A ground-state mean from energy bounds: an Ising–XXZ model on a graph of six sites and six bonds

Each site has a spin ½ with Pauli matrices X, Y, Z, and a string is a product of these. Enclose ⟨O⟩ in any ground state, for
  (a) H = Z₁Z₂ + Z₂Z₃ + Z₂Z₄ + Z₂Z₅ + Z₄Z₆ + Z₅Z₆ + X₂X₅ + Y₂Y₅ + X₄X₆ + Y₄Y₆
    O = −Z₁Z₂ − Z₂Z₃ − Z₂Z₄ − Z₂Z₅ − Z₄Z₆ − Z₅Z₆
  (b) H = 3Z₁Z₂ + 3Z₂Z₃ + 3Z₂Z₄ + 3Z₂Z₅ + 2Z₄Z₆ + 2Z₅Z₆ + X₂X₃ + Y₂Y₃ + X₅X₆ + Y₅Y₆
    O = −X₂X₃ − X₅X₆
  (c) H = 3Z₁Z₂ + 3Z₂Z₃ + 2Z₂Z₄ + 2Z₂Z₅ + 2Z₄Z₆ + 2Z₅Z₆ + 3X₂X₅ + 3Y₂Y₅ + 3X₄X₆ + 3Y₄Y₆
    O = −Y₂Y₅ − Y₄Y₆

Bounds are rounded outwards (lower ones down, upper ones up). Percentages come from the rounded numbers as printed.

(a) For an upper bound, take these blocks side by side (unnormalized, with Z = 1 on ↑):
  |↓⟩ on site 1, with ⟨Z₁⟩ = −1
  4|↑↓↓⟩ − |↓↓↑⟩ on sites 2, 3 and 5, with ⟨Z₂⟩ = 15/17, ⟨Z₅⟩ = ⟨Z₂Z₃⟩ = −15/17, ⟨X₂X₅⟩ = ⟨Y₂Y₅⟩ = −8/17, ⟨Z₂Z₅⟩ = −1
  |↑↓⟩ − 2|↓↑⟩ on sites 4 and 6, with ⟨Z₄⟩ = −3/5, ⟨Z₆⟩ = 3/5, ⟨X₄X₆⟩ = ⟨Y₄Y₆⟩ = −4/5, ⟨Z₄Z₆⟩ = −1
A term's mean is the product of its parts' means in the blocks. This gives ⟨H⟩ = (−1)·(15/17) − 15/17 + (15/17)·(−3/5) − 1 − 1 + (−15/17)·(3/5) − 8/17 − 8/17 − 4/5 − 4/5 = −626/85 ≤ −7.3647.

If K = H + λO has ⟨K⟩ ≥ L in every state, then in a ground state λ⟨O⟩ is at least L minus the trial energy.

For λ = 1/2, K = (1/2)Z₁Z₂ + (1/2)Z₂Z₃ + (1/2)Z₂Z₄ + (1/2)Z₂Z₅ + (1/2)Z₄Z₆ + (1/2)Z₅Z₆ + X₂X₅ + Y₂Y₅ + X₄X₆ + Y₄Y₆. On any set of mutually anticommuting strings P, Σ⟨P⟩² ≤ 1, because the operator Σ⟨P⟩P has the mean Σ⟨P⟩² and squares to that same number. These inequalities can be added with weights. The weighted sets
  2 × {Z₁Z₂, X₂X₅}
  1 × {Z₂Z₅}
  2 × {Z₂Z₃, Y₂Y₅}
  2 × {Z₂Z₄, X₄X₆}
  1 × {Z₄Z₆}
  2 × {Z₅Z₆, Y₄Y₆}
add up to 2⟨Z₁Z₂⟩² + 2⟨Z₂Z₃⟩² + 2⟨Z₂Z₄⟩² + ⟨Z₂Z₅⟩² + ⟨Z₄Z₆⟩² + 2⟨Z₅Z₆⟩² + 2⟨X₂X₅⟩² + 2⟨Y₂Y₅⟩² + 2⟨X₄X₆⟩² + 2⟨Y₄Y₆⟩² ≤ 10. By Cauchy–Schwarz, with each squared coupling divided by its coefficient in that sum,
  ⟨K⟩² ≤ 10·((1/4)/2 + (1/4)/2 + (1/4)/2 + (1/4)/1 + (1/4)/1 + (1/4)/2 + 1/2 + 1/2 + 1/2 + 1/2) = 30,
so ⟨O⟩ ≥ (−√30 + 7.3647)/(1/2) ≥ 3.774.

For λ = −1, K = 2Z₁Z₂ + 2Z₂Z₃ + 2Z₂Z₄ + 2Z₂Z₅ + 2Z₄Z₆ + 2Z₅Z₆ + X₂X₅ + Y₂Y₅ + X₄X₆ + Y₄Y₆. The weighted sets
  1 × {Z₁Z₂, X₂X₅}
  1 × {Z₂Z₅}
  1 × {Z₂Z₃, Y₂Y₅}
  1 × {Z₂Z₄, X₄X₆}
  1 × {Z₄Z₆}
  1 × {Z₅Z₆, Y₄Y₆}
add up to ⟨Z₁Z₂⟩² + ⟨Z₂Z₃⟩² + ⟨Z₂Z₄⟩² + ⟨Z₂Z₅⟩² + ⟨Z₄Z₆⟩² + ⟨Z₅Z₆⟩² + ⟨X₂X₅⟩² + ⟨Y₂Y₅⟩² + ⟨X₄X₆⟩² + ⟨Y₄Y₆⟩² ≤ 6. By Cauchy–Schwarz,
  ⟨K⟩² ≤ 6·(4 + 4 + 4 + 4 + 4 + 4 + 1 + 1 + 1 + 1) = 168,
so ⟨O⟩ ≤ (√168 − 7.3647) ≤ 5.597.

Hence 3.774 ≤ ⟨O⟩ ≤ 5.597, which is 15% of [−6, 6]. Numerically (uncertified) ⟨O⟩ ≈ 4.732.

(b) For an upper bound, take these blocks side by side:
  |↑↑↓⟩ − 7|↑↓↑⟩ on sites 1, 2 and 3, with ⟨Z₂⟩ = ⟨Z₁Z₂⟩ = −24/25, ⟨X₂X₃⟩ = ⟨Y₂Y₃⟩ = −7/25, ⟨Z₂Z₃⟩ = −1
  5|↑↑↓⟩ − |↑↓↑⟩ on sites 4, 5 and 6, with ⟨Z₄⟩ = 1, ⟨Z₅⟩ = 12/13, ⟨Z₄Z₆⟩ = −12/13, ⟨X₅X₆⟩ = ⟨Y₅Y₆⟩ = −5/13, ⟨Z₅Z₆⟩ = −1
This gives ⟨H⟩ = 3·(−24/25) + 3·(−1) + 3·(−24/25) + 3·(−24/25)·(12/13) + 2·(−12/13) + 2·(−1) − 7/25 − 7/25 − 5/13 − 5/13 = −5393/325 ≤ −16.5938.

For λ = 1, K = 3Z₁Z₂ + 3Z₂Z₃ + 3Z₂Z₄ + 3Z₂Z₅ + 2Z₄Z₆ + 2Z₅Z₆ + Y₂Y₃ + Y₅Y₆. The weighted sets
  3 × {Z₂Z₃}
  3 × {Z₁Z₂, Y₂Y₃}
  3 × {Z₂Z₄, Y₂Y₃}
  2 × {Z₅Z₆}
  3 × {Z₂Z₅, Y₅Y₆}
  2 × {Z₄Z₆, Y₅Y₆}
add up to 3⟨Z₁Z₂⟩² + 3⟨Z₂Z₃⟩² + 3⟨Z₂Z₄⟩² + 3⟨Z₂Z₅⟩² + 2⟨Z₄Z₆⟩² + 2⟨Z₅Z₆⟩² + 6⟨Y₂Y₃⟩² + 5⟨Y₅Y₆⟩² ≤ 16. By Cauchy–Schwarz,
  ⟨K⟩² ≤ 16·(9/3 + 9/3 + 9/3 + 9/3 + 4/2 + 4/2 + 1/6 + 1/5) = 3928/15,
so ⟨O⟩ ≥ (−√(3928/15) + 16.5938) ≥ 0.411.

For λ = −1, K = 3Z₁Z₂ + 3Z₂Z₃ + 3Z₂Z₄ + 3Z₂Z₅ + 2Z₄Z₆ + 2Z₅Z₆ + 2X₂X₃ + Y₂Y₃ + 2X₅X₆ + Y₅Y₆. The weighted sets
  7 × {Z₁Z₂, X₂X₃}
  6 × {Z₂Z₃}
  2 × {Z₂Z₄, X₂X₃}
  5 × {Z₂Z₄, Y₂Y₃}
  3 × {Z₂Z₅, X₅X₆}
  5 × {Z₄Z₆, X₅X₆}
  4 × {Z₅Z₆}
  4 × {Z₂Z₅, Y₅Y₆}
add up to 7⟨Z₁Z₂⟩² + 6⟨Z₂Z₃⟩² + 7⟨Z₂Z₄⟩² + 7⟨Z₂Z₅⟩² + 5⟨Z₄Z₆⟩² + 4⟨Z₅Z₆⟩² + 9⟨X₂X₃⟩² + 5⟨Y₂Y₃⟩² + 8⟨X₅X₆⟩² + 4⟨Y₅Y₆⟩² ≤ 36. By Cauchy–Schwarz,
  ⟨K⟩² ≤ 36·(9/7 + 9/6 + 9/7 + 9/7 + 4/5 + 4/4 + 4/9 + 1/5 + 4/8 + 1/4) = 2155/7,
so ⟨O⟩ ≤ (√(2155/7) − 16.5938) ≤ 0.953.

Hence 0.411 ≤ ⟨O⟩ ≤ 0.953, which is 14% of [−2, 2]. Numerically ⟨O⟩ ≈ 0.605.

(c) For an upper bound, start from the uniform mixture with Z₁Z₂ = Z₂Z₃ = Z₂Z₅ = X₄X₆ = Y₄Y₆ = −1. With c = cos θ and s = sin θ, U = exp(iθG/2) has U†PU = cP + i·sPG if P anticommutes with G. Apply U in turn for
  G = Z₁X₂Y₅, c₁ = 21/29, s₁ = 20/29
  G = Z₂X₄Y₆, c₂ = 12/13, s₂ = −5/13
Only products of the fixed strings have nonzero means in the starting state, so ⟨Z₁Z₂⟩ = ⟨Z₂Z₃⟩ = −c₁ = −21/29, ⟨Z₂Z₄⟩ = ⟨Z₅Z₆⟩ = s₂ = −5/13, ⟨Z₂Z₅⟩ = ⟨Z₄Z₆⟩ = −1, ⟨X₂X₅⟩ = ⟨Y₂Y₅⟩ = −s₁c₂ = −240/377, ⟨X₄X₆⟩ = ⟨Y₄Y₆⟩ = −c₂ = −12/13. This gives ⟨H⟩ = 3·(−21/29) + 3·(−21/29) + 2·(−5/13) + 2·(−1) + 2·(−1) + 2·(−5/13) + 3·(−240/377) + 3·(−240/377) + 3·(−12/13) + 3·(−12/13) = −558/29 ≤ −19.2413.

For λ = 2, K = 3Z₁Z₂ + 3Z₂Z₃ + 2Z₂Z₄ + 2Z₂Z₅ + 2Z₄Z₆ + 2Z₅Z₆ + 3X₂X₅ + Y₂Y₅ + 3X₄X₆ + Y₄Y₆. The weighted sets
  5 × {Z₁Z₂, X₂X₅}
  2 × {Z₂Z₃, X₂X₅}
  3 × {Z₂Z₅}
  3 × {Z₂Z₃, Y₂Y₅}
  4 × {Z₂Z₄, X₄X₆}
  3 × {Z₄Z₆}
  2 × {Z₅Z₆, X₄X₆}
  2 × {Z₅Z₆, Y₄Y₆}
add up to 5⟨Z₁Z₂⟩² + 5⟨Z₂Z₃⟩² + 4⟨Z₂Z₄⟩² + 3⟨Z₂Z₅⟩² + 3⟨Z₄Z₆⟩² + 4⟨Z₅Z₆⟩² + 7⟨X₂X₅⟩² + 3⟨Y₂Y₅⟩² + 6⟨X₄X₆⟩² + 2⟨Y₄Y₆⟩² ≤ 24. By Cauchy–Schwarz,
  ⟨K⟩² ≤ 24·(9/5 + 9/5 + 4/4 + 4/3 + 4/3 + 4/4 + 9/7 + 1/3 + 9/6 + 1/2) = 9984/35,
so ⟨O⟩ ≥ (−√(9984/35) + 19.2413)/2 ≥ 1.175.

For λ = −4, K = 3Z₁Z₂ + 3Z₂Z₃ + 2Z₂Z₄ + 2Z₂Z₅ + 2Z₄Z₆ + 2Z₅Z₆ + 3X₂X₅ + 7Y₂Y₅ + 3X₄X₆ + 7Y₄Y₆. The weighted sets
  3 × {Z₁Z₂, X₂X₅}
  2 × {Z₂Z₅}
  2 × {Z₁Z₂, Y₂Y₅}
  6 × {Z₂Z₃, Y₂Y₅}
  3 × {Z₂Z₄, X₄X₆}
  2 × {Z₄Z₆}
  2 × {Z₂Z₄, Y₄Y₆}
  5 × {Z₅Z₆, Y₄Y₆}
add up to 5⟨Z₁Z₂⟩² + 6⟨Z₂Z₃⟩² + 5⟨Z₂Z₄⟩² + 2⟨Z₂Z₅⟩² + 2⟨Z₄Z₆⟩² + 5⟨Z₅Z₆⟩² + 3⟨X₂X₅⟩² + 8⟨Y₂Y₅⟩² + 3⟨X₄X₆⟩² + 7⟨Y₄Y₆⟩² ≤ 25. By Cauchy–Schwarz,
  ⟨K⟩² ≤ 25·(9/5 + 9/6 + 4/5 + 4/2 + 4/2 + 4/5 + 9/3 + 49/8 + 9/3 + 49/7) = 5605/8,
so ⟨O⟩ ≤ (√(5605/8) − 19.2413)/4 ≤ 1.808.

Hence 1.175 ≤ ⟨O⟩ ≤ 1.808, which is 16% of [−2, 2]. Numerically ⟨O⟩ ≈ 1.529.